Onsager's lower bound for No³⁶⁺

The nobelium ion No³⁶⁺ has 66 electrons and a fixed nucleus, with H = Σᵢ(−½∇ᵢ² − 102/rᵢ) + W (continuum, nonrelativistic, atomic units), where W sums 1/rᵢⱼ over 2145 pairs. Bound its lowest energy E by replacing W with a one-electron potential.

Bounds are rounded outwards (lower ones down, upper ones up). Gaps and percentages come from the printed numbers.

The Hartree–Fock determinant [Kr] 4d¹⁰ 4f¹⁴ 5s² 5p⁴ ³P gives E ≤ −32179. Its repulsion, 9051, is a spherical Hartree energy of 9516 less X = 465 for exchange and self-interaction. Dropping W leaves hydrogenic shells with 2, 8, 18, 32 and 6 electrons, so E ≥ −102²(2/2 + 8/8 + 18/18 + 32/32 + 6/50) ≥ −42865.

Smear each electron into a unit cloud ∝ exp(−|x − xᵢ|²/s²). By Newton's theorem two clouds repel by at most 1/rᵢⱼ, and the 66 clouds minus any screening charge σ have positive Coulomb energy, a square that we drop. If σ is a sum of Gaussians with charges q and radii a,

W ≥ Σᵢu(rᵢ) − D,  u(r) = Σq erf(r/√(a² + s²))/r − 1/(√(2π)s),  D = ΣΣqq′/√(π(a² + a′²)).

The electrons are now independent, so E is at least the sum of the 66 lowest levels of −½∇² − 102/r + u, less D. One Gaussian, with q = 55.9, a = 0.15 and s = 0.042, makes u = 55.9 erf(r/√0.024264)/r − 1/(0.042√(2π)) and D = 55.9²/(0.15√(2π)) ≤ 8310.80. Sturm counts bound the levels from below, per electron: 1s² −4808.17, 2s² −926.15, 2p⁶ −920.35, 3s² −271.01, 3p⁶ −262.13, 3d¹⁰ −242.53, 4s² −118.88, 4p⁶ −113.58, 4d¹⁰ −102.19, 4f¹⁴ −82.75, 5s² −71.62, 5p⁴ −69.13, so E ≥ −25050.24 − 8310.80 ≥ −33362.

Mean radii run from 0.015 to 0.59, so let each electron take, at each r, the allowed s that makes u largest. Each row refits the parameters (the first four rows start from the later ones), and its gap is measured from −32179.

Gaussians in σ | total charge | allowed widths | E ≥ | gap | gap/X | seconds
1 | 55.9 | 0.042 | −33362 | 1183 | 2.54 | 0.8
4 | 66 | 0.035 | −33003 | 824 | 1.77 | 0.7
4 | 66 | 0.021, 0.063 | −32755 | 576 | 1.24 | 1
5 | 66.08 | 0.017, 0.037, 0.083 | −32692 | 513 | 1.10 | 1
1 | 54.6 | all | −33153 | 974 | 2.09 | 0.5
2 | 63.4 | all | −32670 | 491 | 1.06 | 0.7
3 | 64.8 | all | −32632 | 453 | 0.974 | 2
4 | 65.5 | all | −32628 | 449 | 0.966 | 2
5 | 66 | all | −32627 | 448 | 0.963 | 3

Of the first row's gap, more Gaussians alone remove 30%, free widths alone 18%, and both 62%.

With the single width 0.035, (q, a) = (5.4, 0.043), (14.7, 0.089), (34.4, 0.23), (11.5, 0.43) gives D ≤ 9042.07 and, per electron, the lower bounds 1s² −4738.46, 2s² −888.20, 2p⁶ −874.57, 3s² −265.49, 3p⁶ −255.14, 3d¹⁰ −231.94, 4s² −105.73, 4p⁶ −100.38, 4d¹⁰ −89.35, 4f¹⁴ −73.50, 5s² −58.74, 5p⁴ −56.29, so E ≥ −23960.84 − 9042.07 ≥ −33003.

The last row's (q, a) = (1.6, 0.014), (5, 0.037), (14.2, 0.091), (33.9, 0.23), (11.3, 0.45) gives D ≤ 9374.04 (the unrounded sum of self-energies near 72.9, 270, 884, 1993, 113 and cross terms near 228, 278, 266, 45.3, 816, 821, 141, 2196, 394, 855). At a few radii, with one term for each Gaussian and the smeared electron's self-energy last, adding the terms as rounded:

r | best s | u(r) | screened charge 102 − ru
0.01 | 0.010 | 94 + 144 + 174 + 166 + 28 − 40 = 566 | 96.3
0.02 | 0.013 | 69 + 132 + 172 + 166 + 28 − 31 = 536 | 91.3
0.05 | 0.022 | 31.8 + 90.0 + 156.2 + 163.0 + 28.2 − 18.1 = 451.1 | 79.4
0.1 | 0.035 | 16.0 + 49.7 + 121.1 + 154.8 + 27.8 − 11.4 = 358.0 | 66.2
0.2 | 0.059 | 8.0 + 25.0 + 70.4 + 129.9 + 26.4 − 6.8 = 252.9 | 51.4
0.5 | 0.15 | 3.20 + 10.00 + 28.40 + 67.12 + 19.53 − 2.66 = 125.59 | 39.2
1 | 0.38 | 1.60 + 5.00 + 14.20 + 33.85 + 11.12 − 1.05 = 64.72 | 37.3

Its lowest levels, beside those of the bare nucleus:

subshell | electrons | −102²/2n² | level ≥ | running sum
1s | 2 | −5202 | −4650.50 | −9301.00
2s | 2 | −1301 | −865.91 | −11032.82
2p | 6 | −1301 | −844.00 | −16096.82
3s | 2 | −578 | −259.73 | −16616.28
3p | 6 | −578 | −248.42 | −18106.80
3d | 10 | −578 | −226.86 | −20375.40
4s | 2 | −325 | −100.17 | −20575.74
4p | 6 | −325 | −94.65 | −21143.64
4d | 10 | −325 | −84.17 | −21985.34
4f | 14 | −325 | −69.54 | −22958.90
5s | 2 | −208 | −50.65 | −23060.20
5p | 4 | −208 | −48.10 | −23252.60

So E ≥ −23252.60 − 9374.04 ≥ −32627, and the gap of 448 is 1.4% of the upper bound's size and 4.9% of the repulsion. Deleting each Gaussian in turn, without refitting, costs 66, 314, 1114, 2245 and 116.

Evaluating each step in the determinant splits the gap (uncertified):

source | first row | last row
smearing | 510 | 195
square: clouds about their spherical mean | 327 | 249
square: that mean minus σ | 297 | 1
the rest: orbital relaxation, mesh and rounding | 49 | 3

The hole energy, u minus the potential of σ, stands in for exchange. Per electron:

orbital | ⟨r⟩ | s there | exchange | hole energy | ratio
1s | 0.015 | 0.012 | −36.0 | −55.1 | 1.5
2s | 0.062 | 0.025 | −15.2 | −26.3 | 1.7
2p | 0.052 | 0.022 | −15.1 | −29.2 | 1.9
3s | 0.15 | 0.047 | −7.95 | −14.4 | 1.8
3p | 0.14 | 0.044 | −7.82 | −15.2 | 1.9
3d | 0.12 | 0.039 | −7.68 | −16.0 | 2.1
4s | 0.32 | 0.089 | −4.34 | −7.88 | 1.8
4p | 0.31 | 0.086 | −4.18 | −8.05 | 1.9
4d | 0.30 | 0.083 | −3.90 | −8.14 | 2.1
4f | 0.28 | 0.078 | −3.56 | −8.23 | 2.3
5s | 0.58 | 0.19 | −1.64 | −3.89 | 2.4
5p | 0.59 | 0.19 | −1.55 | −3.86 | 2.5

Summed over the determinant's electrons, hole energies overshoot exchange by 38, 107, 140, 138 and 14 in shells n = 1, 2, 3, 4 and 5. The gap is 9.6 times the 5p orbital's binding energy, 46.9, far too coarse for ionization energies.